Ground-state conditions on ⟨ZZ⟩ for the transverse-field Ising antiferromagnet on the bilayer trellis lattice, J = (1, 1, 1, 1), h = 7

Spins 1/2 with Pauli matrices X, Y, Z sit on the infinite bilayer trellis lattice. Its 2D cell has four sites (A1 to A4), and A1(1,0) is A1 shifted by (1,0) cells. Each cell's twelve bonds form four symmetry classes:
class 1, J₁ = 1: A1–A1(1,0), A2–A2(1,0), A3–A3(1,0), A4–A4(1,0) (in a layer, making chains)
class 2, J₂ = 1: A1–A2, A1–A2(1,0), A3–A4, A3–A4(−1,0) (in a layer, making chains)
class 3, J₃ = 1: A1–A2(0,1), A3–A4(0,−1) (in a layer, making dimers)
class 4, J₄ = 1: A1–A4, A2–A3 (rungs, making dimers)
H = Σ J ZᵢZⱼ − h Σ Xᵢ counts each bond once, with h = 7. Bound z₂, the mean of ⟨ZZ⟩ over the class-2 bonds, from both sides, for every periodic state that has the least energy per site, e.

Bounds and ranges are rounded outwards (lower ends down, upper ends up). Widths and percentages come from the printed numbers.

Let z₁, z₂, z₃, z₄ be the means of ⟨ZZ⟩ over each class and x that of ⟨X⟩ over the sites. Then e = z₁ + z₂ + 0.5 z₃ + 0.5 z₄ − 7x. A ground state is stationary, ⟨[H, O]⟩ = 0 for any local O. It is also stable, ⟨P†[H, P]⟩ ≥ 0, as no local operator P can lower its energy (Bratteli–Kishimoto–Robinson). Both conditions are linear in the state, so they survive averaging over symmetries.

Call A1 site 0 and its neighbours A1(1,0), A1(−1,0), A2, A2(1,0), A2(0,1), A4 sites 1 to 6. Then
  [H, Z₀]/2i = 7Y₀
  [H, Y₀]/2i = −7Z₀ − X₀Z₁ − X₀Z₂ − X₀Z₃ − X₀Z₄ − X₀Z₅ − X₀Z₆
For P = aZ₀ + ibY₀, stability reads a²(7x) + 2ab(7) + b²(7x − 2z₁ − 2z₂ − z₃ − z₄) ≥ 0 for all real a and b. So x > 0 and, since |⟨ZZ⟩| ≤ 1, the determinant gives 7x² + 6x ≥ 7. That alone proves x ≥ 0.659.
Stationarity of Y₀Z₁, with equivalent strings merged, is
  −x + 7⟨Y₀Y₁⟩ − 7z₁ − ⟨X₀Z₁Z₂⟩ − ⟨X₀Z₁Z₃⟩ − ⟨X₀Z₁Z₄⟩ − ⟨X₀Z₁Z₅⟩ − ⟨X₀Z₁Z₆⟩ = 0.

Any state bounds e from above. These repeat a unit along the given cell vectors, perhaps with commuting or disjoint gates on top, so that interval arithmetic can evaluate them on the infinite lattice.
optimized unit | repeated by | e ≤
four unentangled spins | (1,0) (0,1) | −7 + 10⁻⁶
four spins with 12 commuting gates exp(−iθSᶻSᶻ), one a bond, in local axes | (1,0) (0,1) | −7.0987
one 16-site cluster | (3,1) (1,−1) | −7.0716
one 16-site cluster joined by four 4-site gates | (3,−1) (1,1) | −7.0989

The matrix ⟨P†Q⟩ over any list of operators is positive semidefinite in every state. A ground state averaged over symmetries keeps its energy, so entries can be equated under translations and 8 point operations, and many vanish or coincide by spin symmetries and time reversal. Optimizing over the remaining entries, or moments, is a semidefinite program, whose dual certificate is verified in interval arithmetic. The list is centred on A1, with 1 included, and reach is the sum of an operator's sites' distances from the centre, in bonds. This positivity uses X, Y, Z to reach 2 (66); H's own bond strings to reach 4 (42); other Pauli strings on bonds to reach 2 (72). Stability uses X, Y, Z to reach 1 (21); bond strings to reach 1 (54). The equations come from those short products O of two listed operators whose commutator needs no new moment. Each row minimizes and maximizes z₂, and also e where no trial energy is assumed.
row | constraints | moments | equations | z₂ | width, of the possible 2 | e | seconds for z₂
1 | positivity, and e at most the unentangled state's | 891 | 0 | −0.173 to 0.052 | 11% | ≥ −7.1039 | 2
2 | positivity, and e at most the best trial state's | 891 | 0 | −0.085 to −0.035 | 2.5% | ≥ −7.1039 | 2
3 | positivity and stationarity, with no trial state | 891 | 15 | −0.672 to 0.678 | 68% | −7.1039 to 7.1239 | 1
4 | row 3, and stability for P on one site | 891 | 15 | −0.080 to −0.044 | 1.8% | −7.1039 to −7.0019 | 2
5 | row 3, and stability for sums of one-site operators | 891 | 15 | −0.063 to −0.056 | 0.35% | −7.1039 to −7.0953 | 2
6 | row 5, with bond strings in those sums | 1119 | 54 | −0.062 to −0.057 | 0.25% | −7.1039 to −7.1002 | 3
7 | row 6 without stationarity | 1119 | 0 | −0.064 to −0.055 | 0.45% | −7.1039 to −7.0999 | 2
8 | row 6, and e at most the best trial state's | 1119 | 54 | −0.062 to −0.057 | 0.25% | ≥ −7.1039 | 3
9 | row 8 with longer lists | 3390 | 257 | −0.060 to −0.058 | 0.10% | ≥ −7.1030 | 53

Row 9 takes X, Y, Z to reach 3 (141); H's own bond strings to reach 6 (105) for positivity and X, Y, Z to reach 2 (66) for stability. The trial energy alone (row 2) leaves a window of 0.05, stability and stationarity alone (row 6) leave 0.005, and together (row 8) they leave 0.005. With no wavefunction at all, the conditions prove e ≤ −7.1002, which beats every trial state here.

The rows' certificates aren't printed. Row 9 gives the best lower bound on e, and row 6 the best upper one. So −7.1030 ≤ e ≤ −7.1002, which is 0.1002 to 0.1030 below the unentangled state's −7. Diagonalizing 16 sites with periods (3,−1) (1,1) gives an uncertified −7.0975, which the upper bound rules out for the infinite lattice.
The result is −0.060 ≤ z₂ ≤ −0.058, from row 9. The unentangled state has 0.000, which is ruled out, and the best trial state has −0.054, which is ruled out. Row 8 also bounds other symmetry-averaged means:
mean | proved range
z₁ | −0.072 to −0.065
z₃ | −0.080 to −0.071
z₄ | −0.081 to −0.073
ZZ on A1–A2(1,1) (2 steps apart) | 0.006 to 0.024
ZZ on A1–A3 (2 steps apart) | 0.007 to 0.017
ZZ on A1–A3(1,1) (3 steps apart) | −0.032 to 0.021

At other fields, row 6 needs no trial state to give:
h | z₂ | e | width of e's range, relative to its lower end
1 | −0.694 to 0.250 | −2.1303 to −1.2814 | 40%
3 | −0.211 to −0.032 | −3.3029 to −3.1963 | 3.2%
5 | −0.087 to −0.070 | −5.1484 to −5.1353 | 0.25%
9 | −0.049 to −0.047 | −9.0807 to −9.0792 | 0.017%
11 | −0.041 to −0.039 | −11.0662 to −11.0654 | 0.0072%
15 | −0.031 to −0.030 | −15.0488 to −15.0485 | 0.0020%